Two unequal rooms joined by two doors

The hard box 0 < x < 7, 0 < y < 9 has a thin hard wall at x = 4, open for 0 < y < 1 and 2 < y < 9. Bound the lowest levels of the continuum −∇².

Bounds, including those on the lowest level's shift, are rounded outwards (lower ones down, upper ones up). Gaps, percentages and the shift come from the printed numbers.

Without the wall, the first levels are 130π²/3969 = 0.3233 and 277π²/3969 = 0.6888. With the doors shut, the first is 97π²/1296 = 0.738697. At energy E, the mode sin qy with q = mπ/9 has κ = √(q² − E), and with unit value at the wall and zero at both ends, its slope drops there by D = κ(coth 4κ + coth 3κ).

Weinstein's method lowers the levels by relaxing ψ = 0 on the wall to the single condition ∫gψ dy = 0. Take g = 1 on (1, 1.25), 1 on (1.25, 1.75) and 4 on (1.75, 2), so that G = ∫g sin qy dy = [cos(q) + 3 cos(7q/4) − 4 cos(2q)]/q. At E = 0.359:

m | κ | D | G | G²/D ≤
1 | 0.4869836i | −0.13918 | 0.9539 | −6.537
2 | 0.35831 | 0.8544 | 1.572 | 2.893
3 | 0.8588 | 1.729 | 1.646 | 1.567
4 | 1.2612 | 2.524 | 1.170 | 0.543
5 | 1.6393 | 3.279 | 0.342 | 0.036
6 | 2.007 | 4.014 | −0.524 | 0.069
7 | 2.369 | 4.738 | −1.117 | 0.264
8 | 2.7275 | 5.455 | −1.247 | 0.286
9 | 3.084 | 6.168 | −0.916 | 0.137
10 | 3.439 | 6.878 | −0.301 | 0.014

The later terms add at most 0.544, for a total of at most −0.184. A negative total means that the constraint removes the one level below E, so λ₁ ≥ 0.359. From above, let ψ solve −∇²ψ = Eψ in each room. Across the doors it is piecewise linear, with 0 at the ends and 0 at 0.5, 1 at 2.5 and 2 at 5.5. Its transform is F = [−2 sin(2q) + 5/3 sin(5q/2) + 19/21 sin(11q/2)]/q². At E = 0.37:

m | κ | D | F | F²D ≤
1 | 0.49815i | −0.18543 | 6.9051 | −8.841
2 | 0.3426 | 0.8331 | −1.867 | 2.904
3 | 0.8524 | 1.717 | −1.232 | 2.607
4 | 1.257 | 2.515 | −0.186 | 0.088
5 | 1.636 | 3.272 | −0.341 | 0.381
6 | 2.004 | 4.008 | −0.113 | 0.052
7 | 2.3665 | 4.733 | 0.3975 | 0.748
8 | 2.7255 | 5.451 | 0.342 | 0.638
9 | 3.082 | 6.164 | 0.077 | 0.037
10 | 3.4373 | 6.875 | 0.008 | 0.001

The later terms add at most 1.265, for a total of at most −0.12. This has the sign of ∫|∇ψ|² − Eψ², so λ₁ ≤ 0.37. With several functions of each kind the sums become matrices, whose negative eigenvalues count the levels. The first row below starts afresh, with a constant g on each piece of wall and a single hat function in each door, and later rows subdivide these, most finely near the wall's tips.

functions g, ψ | λ₁ | λ₂ | λ₃ | λ₄ | λ₁'s gap/shift | time
1, 2 | 0.356 to 0.386 | 0.799 to 0.915 | 0.93 to 1.12 | 1.29 to 1.53 | 7.9% | 0.1 s
4, 5 | 0.3599 to 0.3684 | 0.806 to 0.894 | 0.941 to 0.978 | 1.294 to 1.366 | 2.3% | 0.1 s
8, 12 | 0.3607 to 0.3622 | 0.8087 to 0.8182 | 0.9417 to 0.9435 | 1.294 to 1.302 | 0.40% | 0.1 s
18, 27 | 0.36104 to 0.36120 | 0.8093 to 0.8106 | 0.9419 to 0.9422 | 1.294 to 1.296 | 0.042% | 0.2 s

The shift of λ₁ from the shut room is 0.3774 to 0.3777, and the table divides by the first. That is 91% of what removing the wall would give, with 89% of it open.